Casimir bounds for a Heisenberg magnet in a field on an infinite two-leg ladder

Site i has spin sᵢ and spin vector Sᵢ (ħ = 1). H is the sum of h over all shifts of the site numbers by multiples of 2. Enclose the ground-state energy per cell, e₀, for
  h = 3S₁·S₂ + S₁·S₃ + S₂·S₄ − 3(S₁ᶻ + S₂ᶻ), with all spins 1/2

Bounds are rounded outwards (lower ones down, upper ones up). Percentages come from the rounded numbers as printed.

Giving each term its own lowest eigenvalue, e₀ ≥ −27/4. Larger blocks can do better, and the addition of angular momenta solves some of them. Translates of a term count as the same term.

If the spins of two groups of sites add up to p ≥ q, the scalar product of their spin vectors is at least −q(p + 1). Two groups of sites whose spins add up to p and q have, at total spin S, a scalar product of at least [S(S+1) − p(p+1) − q(q+1)]/2. When a block's field μ equals one of its allowed values of S, S(S+1)/2 − μS is least there. Allowing single bonds to take shares of the field, write h as the sum of the left sides in
  S₃·S₁ − (S₁ + S₃)ᶻ ≥ (2 − 2·(3/4))/2 − 1 = −3/4
  2S₁·S₂ ≥ −2·(1/2)·(3/2) = −3/2
  S₁·S₂ − (S₁ + S₂)ᶻ ≥ −3/4
  S₄·S₂ − (S₂ + S₄)ᶻ ≥ −3/4
The shared terms add up: −1·2 − 1 = −3 for S₁ᶻ; 2 + 1 = 3 for S₁·S₂; −1 − 1·2 = −3 for S₂ᶻ. So e₀ ≥ −15/4 = −3.75.

Allowing stars (a site with some of its neighbours), write h as the sum of the left sides in
  (1/3)[S₃·S₁ − (S₁ + S₃)ᶻ] ≥ (1/3)[(2 − 2·(3/4))/2 − 1] = −1/4
  (7/3)[S₁·S₂ − (S₁ + S₂)ᶻ] ≥ (7/3)[(2 − 2·(3/4))/2 − 1] = −7/4
  (1/3)[S₄·S₂ − (S₂ + S₄)ᶻ] ≥ −1/4
  (1/3)S₃·(S₁ + S₄ + S₅) ≥ −(1/3)·(1/2)·(5/2) = −5/12
  (1/3)S₄·(S₂ + S₃ + S₆) ≥ −5/12
Here 1/3 + (1/3)·2 = 1 for S₁·S₃, S₂·S₄; −(1/3)·2 − 7/3 = −3 for S₁ᶻ; 7/3 + 1/3 + 1/3 = 3 for S₁·S₂; −7/3 − (1/3)·2 = −3 for S₂ᶻ. So e₀ ≥ −37/12 ≥ −3.0834.

Allowing bipartite blocks (two groups with every bond between them), write h as the sum of the left sides in
  S₁·S₂ − (S₁ + S₂)ᶻ ≥ −3/4
  (S₁ + S₄)·(S₂ + S₃) − (S₁ + S₂ + S₃ + S₄)ᶻ ≥ (2 − 2·2)/2 − 1 = −2
Here 1 + 1·2 = 3 for S₁·S₂; −1 − 1·2 = −3 for S₁ᶻ, S₂ᶻ. So e₀ ≥ −11/4 = −2.75.

For an upper bound, take the state, repeated every four sites, with
  S₁ + S₄ (spin 1) and S₂ + S₃ (spin 1) coupled to spin 1 up, with scalar product −1 and ⟨S₁ᶻ⟩ = ⟨S₂ᶻ⟩ = ⟨S₃ᶻ⟩ = ⟨S₄ᶻ⟩ = 1/4
In a group of sites at its largest spin p, Sᵢ acts as sᵢ/p times the group's spin, and an inner bond gives sᵢsⱼ. The moments follow from a rule: if spins p and q are coupled to total spin S with Sᶻ = S, the first has the mean z component [S(S+1) + p(p+1) − q(q+1)]/(2S + 2). A bond between separate factors of the state gives ⟨Sᵢᶻ⟩⟨Sⱼᶻ⟩. Two cells give e₀ ≤ [3·(−1/4) − 1/4 − 1/4 + 3·(−1/4) + (1/4)·(1/4) + (1/4)·(1/4) − 3]/2 = −39/16 = −2.4375.

Hence −2.75 ≤ e₀ ≤ −2.4375, a gap of 13% of the trial energy's depth below the spectrum's mean (at 0). A ring of 12 sites gives −2.591 (uncertified).